Casimir bounds for Fe₈ as a triangulated polyhedron with 8 vertices

All 8 sites are Fe³⁺ (s = 5/2). H = Σ J Sᵢ·Sⱼ over 18 bonds (model values, cm⁻¹):
J = 30 on the path 1–2–…–8, 1–3, 1–5, 1–7, 2–7, 2–8, 3–5, 3–8, 4–6, 4–8, 5–7, 6–8
Bound E₀, the lowest of its 1,679,616 energies, by splitting H into solvable pieces.

Bounds are rounded outwards (lower ones down, upper ones up). Gaps, the slack and its shares come from the printed numbers.

If H is a sum of pieces, E₀ is at least the sum of their lowest eigenvalues. S(A) sums the spins on the sites A, so S(A)² = Σ s(s+1) + 2Σ Sᵢ·Sⱼ. Two such spins of sizes a and b, coupled to c (written a ⊗ b → c), have S(A)·S(B) = [c(c+1) − a(a+1) − b(b+1)]/2. Images are under the 8 symmetries generated by (3 7)(4 6), (1 2)(5 8) and (1 4)(2 6)(3 5)(7 8).

Minimizing each bond, E₀ ≥ −18×30×(5/2)×(5/2 + 1) = −4725. That would need S₃·S(1,2,4,5,8) = −5×8.75 = −43.75, below its minimum −33.75.

A star is a site with some of its neighbours. A linear program shares the couplings among stars:
  15 S₃·S(1,2,4,5,8) ≥ −15×(5/2)×(25/2 + 1) = −506.25; likewise S₅·S(1,3,4,6,7), S₇·S(1,2,5,6,8) and S₈·S(2,3,4,6,7)
  15 S₁·S(2,3,5,7) ≥ −15×(5/2)×(10 + 1) = −412.5; likewise S₂·S(1,3,7,8), S₄·S(3,5,6,8) and S₆·S(4,5,7,8)
Pairs in several pieces get their full J: 2×15 = 30 on 1–2, 1–3, 1–5, 3–5 (and pairs equivalent by symmetry). So E₀ ≥ −4×506.25 − 4×412.5 = −3675. No weights do better: ⟨Sᵢ·Sⱼ⟩ = −6.25 on 1–2, 1–3, 1–7, 2–3, 2–7, 3–5, 3–8, 4–5, 4–6, 4–8, 5–6, 5–7, 6–8, 7–8; −8.75 on 1–5, 2–8, 3–4, 6–7 obeys all such inequalities at this energy. But it makes S(1,3,5)² = 26.25 + 2×(−2×6.25 − 8.75) = −16.25, below its minimum 0.75.

Adding triangles:
  7.5 S(1,2,3)² ≥ 7.5×(1/2)×(3/2) = 5.625; likewise S(1,2,7)², S(4,5,6)² and S(4,6,8)²
  7.5 S(1,3,5)² ≥ 7.5×(1/2)×(3/2) = 5.625 [8 images]
Pairs in several pieces get their full J: 2×15 = 30 on 1–2, 1–3, 1–5, 3–5 (and pairs equivalent by symmetry). Subtract the squares' s(s+1) terms, 270×8.75 = 2362.5. So E₀ ≥ 4×5.625 + 8×5.625 − 2362.5 = −2295. Bicliques such as S(3,7)·S(1,2,5,8) gain nothing.

S(A)², S(B)² and S(A)·S(B) commute, so mixed pieces are solvable too, bonded or not:
  15 S₃·S(1,2,4,5,8) + 2.85 S(1,2,4,5,8)² is least at 5/2 ⊗ 13/2 → 4: 15×(−18.75) + 2.85×48.75 = −142.3125 [4 images]
  −5.7 S₁·S(4,6,8) + 4.65 S(4,6,8)² is least at 5/2 ⊗ 3/2 → 4: −5.7×3.75 + 4.65×3.75 = −3.9375 [4 images]
  −5.7 S₃·S(6,7) + 1.8 S(6,7)² is least at 5/2 ⊗ 3 → 11/2: −5.7×7.5 + 1.8×12 = −21.15 [4 images]
Pairs in several pieces get their full J: 2×9.3 + 2×5.7 = 30 on 1–2; 15 + 9.3 + 5.7 = 30 on 1–3; 2×5.7 − 2×5.7 = 0 on 1–4, 1–8, 3–7; 15 + 2×5.7 + 3.6 = 30 on 1–5; 2×15 = 30 on 3–5 (and pairs equivalent by symmetry). Subtract the squares' s(s+1) terms, 127.2×8.75 = 1113. So E₀ ≥ −4×142.3125 − 4×3.9375 − 4×21.15 − 1113 = −1782.6.

Any state's mean energy bounds E₀ from above. A collinear state with 2, 3, 5, 6 down frustrates 1–7, 2–3, 3–5, 4–8, 5–6, 7–8 and gives −12×187.5 + 6×187.5 = −1125. In a coupled state Sᵢ acts as gᵢS(A) (projection theorem), with g = 1 at first. Joining A to B adds the energy K times the product S(A)·S(B), where K = Σ J gᵢgⱼ over the bonds between them:
  Align S(3,7) to 5: g = 1/2.
  Align S(5,8) to 5: g = 1/2.
  S₄ with S₆, 5/2 ⊗ 5/2 → 3: product (12 − 8.75 − 8.75)/2 = −2.75, K = 30, energy −82.5; g scales by 1/2 and 1/2.
  S₁ with S₂, 5/2 ⊗ 5/2 → 3: product (12 − 8.75 − 8.75)/2 = −2.75, K = 30, energy −82.5; g scales by 1/2 and 1/2.
  S(1,2) with S(3,7), 3 ⊗ 5 → 2: product (6 − 12 − 30)/2 = −18, K = 4×30×(1/2)×(1/2) = 30, energy −540; g scales by (12 − 18)/6 = −1 and 2.
  S(1,2,3,7) with S(4,6), 2 ⊗ 3 → 5: product (30 − 6 − 12)/2 = 6, K = 2×30×(1/2) = 30, energy 180; g scales by (6 + 6)/30 = 2/5 and 3/5.
  S(1,2,3,4,6,7) with S(5,8), 5 ⊗ 5 → 0: product (0 − 30 − 30)/2 = −30, K = 2×30×(−1/5)×(1/2) + 4×30×(2/5)×(1/2) + 4×30×(3/10)×(1/2) = 36, energy −1080.
So E₀ ≤ −2×82.5 − 540 + 180 − 1080 = −1605, with S = 0.

method | certified E₀ | relative gap to −1729.3
18 bonds | ≥ −4725.0 | 173%
+ 148 stars | ≥ −3675.0 | 113%
+ 12 triangles | ≥ −2295.0 | 33%
+ 37 bicliques | ≥ −2295.0 | 33%
12 pieces as above | ≥ −1782.6 | 3.1%
best mixed pieces found (<0.1 s) | ≥ −1782.1 | 3.1%
SDP, ⟨O†O⟩ ≥ 0 for O linear in the spins (7 moments, <0.1 s) | ≥ −2010.0 | 16%
SDP, O quadratic (78 moments, <0.1 s) | ≥ −1759.6 | 1.8%
collinear | ≤ −1125.0 | 35%
coupled | ≤ −1605.0 | 7.2%
matrix-product state (80 multiplets kept, S = 0, 1 s) | ≤ −1729.3 | 0

Uncertified ⟨Sᵢ·Sⱼ⟩, averaged over images, in the matrix-product state (coupled state in brackets): −6.54 (−2.75) on 1–2, −2.06 (−4.50) on 1–3, −1.25 (3.00) on 1–5, −5.76 (−6.00) on 3–5. The last split's slack, −1729.3 + 1782.6 = 53.3, divides among its pieces by how far their means in that state (from unrounded correlations) exceed their minima:
piece | mean | minimum | share with images
−5.7 S₁·S(4,6,8) + 4.65 S(4,6,8)² | 4.8 | −3.9375 | 66%
15 S₃·S(1,2,4,5,8) + 2.85 S(1,2,4,5,8)² | −139.4 | −142.3125 | 22%
−5.7 S₃·S(6,7) + 1.8 S(6,7)² | −19.5 | −21.15 | 12%